The vertical singlet–triplet gap of divinylborane, by partitioning

Divinylborane, C₄H₇B, is the planar all-trans zigzag CH₂–CH–BH–CH–CH₂, numbered 1 to 5 in that order. Its chain bonds lie in the yz plane at ±30° to +y, with the even atoms towards +z, and all its angles are 120°. Its bonds, and their symmetric copies, are C1–C2 = 1.35, C2–B3 = 1.55, C–H = 1.09 and B–H = 1.19 Å. Ĥ is the Coulomb Hamiltonian of 4 π electrons (32 more are frozen) in 5 orbitals: π₁² π₂² of Hartree–Fock (RHF) in cc-pVDZ, and the 3 virtual π combinations closest to the STO-3G space. Its rounded integrals define a finite-basis problem, not the continuum one. Energies are in mEh, with totals counted from E(RHF) = −180.202 Eh. The Fock levels are π₁ −396 (25% each on C2 and C4), π₂ −359, π₃ 155 (48% on B3), π₄ 296 (26% each on C2 and C4) and π₅ 423 (41% on B3). Percentages are uncertified weights of orbitals on atoms and, below, of vectors in excitations i → a of the RHF determinant (only the largest are listed). The active orbitals are then relaxed to minimize the mean energy of the two states below (CASSCF), and keep their names.

Bound G = E(triplet) − E(singlet) between the lowest states of each spin in these orbitals (labels in C₂v), from growing sets of perturbatively selected configurations. Bounds are rounded outwards. Widths are taken from the printed bounds; other table entries, intermediate steps and diagnostics use unrounded values.

As an exception, the bounds on G come from the printed bounds on the two energies. The Ritz bound U is rounded up.

Each set starts from the heaviest configuration in its spin's lowest state, as found by an untimed diagonalization. The kept configurations give a Ritz bound U, with residual r. Replacing Ĥ's block among the others by anything smaller gives a lower bound, as a small Schur complement. Two choices are a flat floor q, and a scaled diagonal U + κ(D − U), with D each configuration's mean energy. The best q and κ are found from that whole block, and proved by Cholesky factorizations. For small r, the scaled bound is usually about U − e₂/κ, where e₂ = Σr²/(D − U) is the second-order correction.

The singlet (28 ¹A₁ states) starts from RHF's occupations. Its largest second-order terms are 11.4 (π₁ π₂ → π₃ π₄), 7.90 (π₁ π₂ → π₄ π₅) and 6.50 (π₂² → π₄²). With a residual norm of 185.40 and q = 205, the flat bound is 103.55 − √(101.45² + 185.40²) ≈ −107.8.
kept | ms | U | ‖r‖ | q | flat bound | e₂ | κ | scaled bound | state that limits κ
1 | 5 | 2.1 | 185 | 205 | −107.8 | 44.3 | 0.34 | −92.6 | 21% π₂² → π₃²
3 | 4 | −7.7 | 185 | 246 | −125.5 | 45.1 | 0.48 | −102.7 | 20% π₂² → π₃²
4 | 4 | −16.1 | 167 | 266 | −106.8 | 33.1 | 0.53 | −81.4 | 26% π₁² → π₄²
6 | 4 | −28.8 | 141 | 269 | −88.0 | 20.7 | 0.63 | −61.6 | 44% π₁ → π₃
9 | 5 | −42.3 | 106 | 271 | −84.3 | 10.7 | 0.66 | −60.5 | 52% π₁ → π₃
13 | 5 | −50.9 | 52.2 | 281 | −60.3 | 2.23 | 0.70 | −54.3 | 51% π₁ → π₃
With 9 kept, the scaled bound is 7.1 under the uncertified −53.406, and the flat one 31. Plain U − e₂ is no bound: with 1 kept it gives −42.2, above that −53.406.

The triplet (24 ³B₂ states) starts from π₂ → π₃. Its largest second-order terms are 62.9 (π₁ → π₄), 4.69 (π₁ π₂² → π₃² π₄) and 4.61 (π₁ π₂² → π₃ π₄ π₅). With a residual norm of 164.30 and q = 212, the flat bound is 192.73 − √(19.27² + 164.30²) ≈ 27.3.
kept | ms | U | ‖r‖ | q | flat bound | e₂ | κ | scaled bound | state that limits κ
1 | 5 | 173.5 | 164 | 212 | 27.3 | 92.9 | 0.14 | 36.5 | 32% π₁ → π₄
2 | 4 | 125.7 | 149 | 245 | 22.7 | 36.4 | 0.30 | 41.1 | 24% π₁ π₂ → π₃²
3 | 4 | 111.8 | 131 | 250 | 32.9 | 22.4 | 0.33 | 56.6 | 24% π₂² → π₃ π₄
5 | 5 | 95.8 | 96.5 | 250 | 47.3 | 10.1 | 0.36 | 69.0 | 25% π₂² → π₃ π₄
8 | 5 | 90.0 | 69.2 | 251 | 61.5 | 5.18 | 0.37 | 75.7 | 25% π₂² → π₃ π₄
12 | 5 | 87.6 | 55.5 | 273 | 67.1 | 3.12 | 0.45 | 79.9 | 30% π₂² → π₃ π₄
With 8 kept, the scaled bound is 8.5 under the uncertified 84.235, and the flat one 23. Plain U − e₂ is no bound: with 2 kept it gives 89.3, above that 84.235. Ignoring the signs outside the kept 8, as Gershgorin's discs do, would cut κ from 0.37 to 0.19.

Factorizations show that no other symmetry of either spin in this space falls below its bound. Row by row, with the better lower bound, G lies in [34.4, 266.1], [48.8, 228.4], [72.7, 193.2], [97.8, 157.4], [118.0, 150.5] and [130.8, 141.9]. The last is [3.55, 3.87] eV, with a width of 8.1% of the uncertified |G| = 137.6 mEh. In this space the singlet is lower, as row 1 is the first to show.

Varying C1–C2, with new orbitals and about 45% kept:
C1–C2 | singlet | energy | triplet | energy | G
1.20 Å | ¹A₁, 94% RHF's occupations | [16.9, 18.5] | ³B₂, 72% π₂ → π₃ | [206.7, 213.6] | [188.2, 196.7]
1.35 Å | ¹A₁, 91% RHF's occupations | [−54.3, −50.9] | ³B₂, 69% π₂ → π₃ | [79.9, 87.6] | [130.8, 141.9]
1.50 Å | ¹A₁, 86% RHF's occupations | [−20.9, −15.7] | ³B₂, 67% π₂ → π₃ | [72.4, 78.5] | [88.1, 99.4]
1.60 Å | ¹A₁, 82% RHF's occupations | [27.7, 33.9] | ³B₂, 66% π₂ → π₃ | [100.7, 106.1] | [66.8, 78.4]

So G falls at each step from 1.20 Å to 1.60 Å.